Relaxation rate of a birth–death process with inflow

A count n = 0, 1, 2, … rises by one at rate b(n) = 16 (inflow) and falls by one at rate d(n) = 0.2n(n − 1)(n − 2) + 0.1n(n + 1) (three-body loss + recombination with an excess partner). Bound the generator's gap Δ, with no cut-off on n.

Bounds are rounded outwards (lower ones down, upper ones up), and the constant B in Hardy's inequality is rounded up. Percentages come from the printed bounds.

For any observable f, the differences f(n+1) − f(n) decay under a tridiagonal matrix whose row n is −d(n), a(n) = b(n) + d(n+1), −b(n+1). Constants drop out, so its lowest level is Δ. A positive trial vector with successive ratios v(n) gives Chen's Barta-type bound Δ ≥ inf κ(n), κ = a(n) − d(n)/v(n−1) − b(n+1)v(n).
With v = 1, κ = 0.6n² − 0.4n + 0.2, and runs 0.2, 0.4, 1.8, 4.4, 8.2, 13.2, …. Its least value is at n = 0, so Δ ≥ 1/5.

From π(n+1)/π(n) = b(n)/d(n+1), the equilibrium π runs 8.7×10⁻⁶, 0.00070, 0.019, 0.124, 0.293, 0.312, 0.177, 0.060, 0.013, …, with median 5. Hardy's inequality gives Δ ≥ 1/(4B), where B is the largest product of a tail's probability and the resistance Σ1/(πb) between it and the median. From the unrounded π, the largest on each side are 0.1437 × 0.7161 for n ≤ 3 and 0.2515 × 0.2002 for n ≥ 6. So Δ ≥ 1/(4 × 0.103) ≥ 2.42.

To force κ ≥ x, take p(n) = b(n+1)v(n) from the pivots p(n) = a(n) − x − b(n)d(n)/p(n−1):
n | b | d | a | p at x = 9, rounded down | at 9.1, up
0 | 16 | 0 | 16.2 | 7.2 | 7.1
1 | 16 | 0.2 | 16.6 | 7.15 | 7.05
2 | 16 | 0.6 | 18.4 | 8.05 | 7.94
3 | 16 | 2.4 | 22.8 | 9.02 | 8.87
4 | 16 | 6.8 | 31 | 9.93 | 9.64
5 | 16 | 15 | 44.2 | 11 | 10.3
6 | 16 | 28.2 | 63.6 | 13.5 | 10.7
7 | 16 | 47.6 | 90.4 | 24.9 | 10.2
8 | 16 | 74.4 | 125.8 | – | −0.00588
As p(7) ≥ b(8), continue with v = 1. Then κ(8 + j) − 9 ≥ 0.6j² + 9.2j + 26.4 ≥ 0, so Δ ≥ 9. The pivot −0.00588 shows that a finite block has a level at or below 9.1, so Δ ≤ 9.1.

The same two tests, with x optimized:
pivots kept | tail v | Δ ≥ | Δ ≤ | width over the best upper bound | seconds
2 | 1 | 0.397 | 14.7 | 157% | 0.04
3 | 1 | 1.74 | 13.5 | 129% | 0.04
5 | 1 | 6.49 | 10.8 | 47% | 0.04
6 | 1 | 8.28 | 9.78 | 17% | 0.04
8 | 1 | 9.062 | 9.117 | 0.61% | 0.04
9 | 1 | 9.0798 | 9.0858 | 0.066% | 0.04
11 | 1 | 9.08163 | 9.08167 | <0.001% | 0.04

So 9.08163 ≤ Δ ≤ 9.08167, a width of under 0.001% of the upper bound. Hardy reaches 27% of that bound, and v = 1 reaches 2.2%. The test function n has ⟨b⟩/Var n ≈ 16.0/1.47, about 1.20 times that bound (uncertified).